Weighted clusters for the transverse-field Ising antiferromagnet on a bond-depleted face-centred cubic lattice, J = (0.8, 0.3, 0.3, 1), h = 1.5

Spins 1/2 with Pauli matrices X, Y, Z sit on an infinite face-centred cubic lattice with 1/3 of its bonds removed. Its 3D cell has four sites (A, B, C, D), and C(−1,0,0) is C shifted by (−1,0,0) cells. Each cell's 16 bonds form four symmetry classes:
class 1, J₁ = 0.8: B–C, B–C(−1,0,0), B–C(0,0,1), B–C(0,−1,1) (making a connected net)
class 2, J₂ = 0.3: A–D, A–D(0,−1,0), A–D(0,0,−1), A–D(−1,0,−1) (making a connected net)
class 3, J₃ = 0.3: A–C, A–C(0,1,0), A–C(0,0,1), A–C(1,0,1) (making a connected net)
class 4, J₄ = 1: A–B, A–B(1,0,0), A–B(0,1,0), A–B(1,1,0) (making sheets)
H = Σ J ZᵢZⱼ − h Σ Xᵢ counts each bond once, with h = 1.5. Bound the ground-state energy per site, e.

Bounds are rounded outwards (lower ones down, upper ones up), and a tiny safety margin can shift even round values. Gaps and percentages come from the printed numbers.

Let z₁, z₂, z₃, z₄ be the means of ⟨ZZ⟩ over each class and x(A), x(B), x(C), x(D) those of ⟨X⟩ over each letter's sites. Then e = 0.8 z₁ + 0.3 z₂ + 0.3 z₃ + z₄ − 0.375 x(A) − 0.375 x(B) − 0.375 x(C) − 0.375 x(D). A site's X term anticommutes with its half of its bonds, of norm 3.2 at an A site, 3.6 at a B site, 2.2 at a C site and 0.6 at a D site. Their squares add, so e ≥ −(1/4)√(1.5² + 3.2²) − (1/4)√(1.5² + 3.6²) − (1/4)√(1.5² + 2.2²) − (1/4)√(1.5² + 0.6²) ≥ −2.9281.

Any state bounds e from above. These repeat a unit along the given cell vectors, perhaps with commuting or disjoint gates on top, so that interval arithmetic can evaluate them on the infinite lattice.
optimized unit | repeated by | e ≤
four unentangled spins | (1,0,0) (0,1,0) (0,0,1) | −2.2212
four spins with 16 commuting gates exp(−iθSᶻSᶻ), one a bond, in local axes | (1,0,0) (0,1,0) (0,0,1) | −2.2237
one 16-site cluster | (1,1,−1) (1,0,1) (1,−2,1) | −2.2224
one 16-site cluster joined by three 4-site gates | (1,0,1) (1,0,−1) (1,−2,1) | −2.2229

For Anderson's cluster bound, spread one cell's total couplings, 3.2 for z₁, 1.2 for z₂, 1.2 for z₃, 4 for z₄, −1.5 for x(A), −1.5 for x(B), −1.5 for x(C) and −1.5 for x(D), over the matching terms in a cluster, to make an operator W. Averaged over its symmetry copies, ⟨W⟩ = 4e in the ground state, so e ≥ λ/4 for its lowest eigenvalue λ. The weights can be tuned, and other terms added with weights that cancel over equivalent places, since neither changes that average. These are five of 38 clusters tried with tuned weights, each the best trade-off of bound and simplicity in its size range, except III, picked as a weaker contrast:
I, a class-4 square with two of its 24 neighbours: A, B, A(−1,0,0), B(0,1,0), C(0,0,1), D(−1,0,−1)
II, a class-4 square with two of its 24 neighbours and two further sites: A, B, A(−1,0,0), B(0,1,0), C(0,0,1), D(−1,0,−1), B(0,0,1), B(1,0,1)
III, a square with four of its 24 neighbours: A, C, A(0,−1,0), D(0,−1,0), A(0,0,−1), A(−1,0,−1), B(0,0,−1), B(0,1,−1)
IV, C with its eight neighbours and two further sites: C, A, A(0,−1,0), A(0,0,−1), A(−1,0,−1), D(0,−1,0), D(−1,0,−2), B, B(1,0,0), B(0,0,−1), B(0,1,−1)
V, D with its four neighbours and eight further sites: D, A, A(0,1,0), A(0,0,1), A(1,0,1), B(0,1,0), B(1,1,0), B(1,0,1), B(1,1,1), C(0,0,1), C(1,0,1), C(0,1,1), C(1,1,1)

The table has certified lower bounds on e, with the number of free weights in brackets. The gap is from a row's best bound to the best trial state's energy, relative to that energy's magnitude, 2.2237.
cluster | sites | bonds by class | equal weights | tuned weights | added pair terms | added three-site terms | gap | seconds
I | 6 | 2+2+2+4 | −2.2405 | none free | none free | none free | 0.76% | 0.1
II | 8 | 4+2+2+4 | −2.2646 | −2.2305 (2) | −2.2298 (7) | −2.2296 (19) | 0.27% | 0.6
III | 8 | 2+2+4+4 | −2.4919 | −2.2394 (2) | −2.2338 (7) | −2.2335 (19) | 0.44% | 0.7
IV | 11 | 4+4+4+8 | −2.2293 | none free | none free | none free | 0.25% | 0.3
V | 13 | 8+4+8+8 | −2.2278 | none free | none free | not run | 0.18% | 2

Number the sites of II from 1 to 8. Each row's terms share its weight evenly.
for | terms | equal weight | mean in a ground state of that W | tuned weight
z₁ | 2–5, 4–5 | 1.6 | −0.619 | 2.3
z₁ | 5–7, 5–8 | 1.6 | −0.606 | 0.9
z₂ | 1–6, 3–6 | 1.2 | −0.555 | 1.2
z₃ | 1–5, 3–5 | 1.2 | 0.560 | 1.2
z₄ | 1–2, 1–4, 2–3, 3–4 | 4 | −0.899 | 4
x(A) | 1, 3 | −1.5 | 0.395 | −1.5
x(B) | 2, 4 | −0.75 | 0.203 | −1.3
x(B) | 7, 8 | −0.75 | 0.675 | −0.2
x(C) | 5 | −1.5 | 0.694 | −1.5
x(D) | 6 | −1.5 | 0.809 | −1.5
Equal weights let x(B) be 0.203 on site 2 but 0.675 on the equivalent site 7. Tuning gives these two terms the weights −0.65 and −0.10, and both means become 0.269 in a mixture of the tuned W's lowest states. With these rounded weights, interval Cholesky factorization proves W ≥ −8.9236, so e ≥ −2.2309. The table's −2.2305 comes from a separate certificate, with the weights tuned to seven decimals.

That optimum still tells apart operators that the lattice makes equivalent. Added terms equalize the set below, the best of up to four tried, using one of the five further free weights.
added terms | mean beforehand | weight
Z₂Z₄ | 0.923 | −0.3
Z₇Z₈ | 0.932 | 0.3
The ten earlier weights are now 2.278, 0.922, 1.2, 1.2, 4, −1.5, −1.5, 0, −1.5, −1.5. With this rounding, W ≥ −8.9197, so e ≥ −2.2300, a gain of 0.0009. The table's −2.2298 comes from a separate certificate, with all seven free weights tuned to seven decimals.

The best lower bound is the table's entry for V with equal weights, whose certificate isn't printed. So −2.2278 ≤ e ≤ −2.2237, which is 0.0025 to 0.0066 below the unentangled state's −2.2212.
uncertified mean | optimum of cluster V | best trial state | difference × coefficient in e
z₁ | −0.7671 | −0.7748 | −0.0062
z₂ | −0.5463 | −0.5491 | −0.0008
z₃ | 0.7137 | 0.7308 | 0.0051
z₄ | −0.8838 | −0.8938 | −0.0100
x(A) | 0.4034 | 0.3885 | 0.0056
x(B) | 0.2571 | 0.2405 | 0.0062
x(C) | 0.6125 | 0.6037 | 0.0033
x(D) | 0.8084 | 0.8062 | 0.0008
The last column adds up to 0.0040, which differs from cluster V's gap of 0.0041 owing to rounding.

Reusing cluster IV, without added terms, at other values of h gives these bounds, beside some of its uncertified means:
h | e ≥ | x(A) | x(B) | x(C) | x(D)
0 | −1.8001 | 0.00 | 0.00 | 0.00 | 0.00
0.5 | −1.8529 | 0.13 | 0.07 | 0.24 | 0.39
1 | −2.0020 | 0.27 | 0.15 | 0.45 | 0.66
2 | −2.5244 | 0.57 | 0.43 | 0.74 | 0.90
2.5 | −2.8882 | 0.73 | 0.64 | 0.84 | 0.94
3.5 | −3.7531 | 0.89 | 0.86 | 0.93 | 0.98
Used as a trial state at another h, the original ground state has energy e + (−0.25 x(A) − 0.25 x(B) − 0.25 x(C) − 0.25 x(D))(h − 1.5), which can't be below that row's bound. Since e ≤ −2.2237, h = 2 gives 0.25 x(A) + 0.25 x(B) + 0.25 x(C) + 0.25 x(D) ≤ (−2.5244 + 2.2237)/(−0.5) ≤ 0.602 and h = 1 gives 0.25 x(A) + 0.25 x(B) + 0.25 x(C) + 0.25 x(D) ≥ (−2.0020 + 2.2237)/0.5 ≥ 0.443.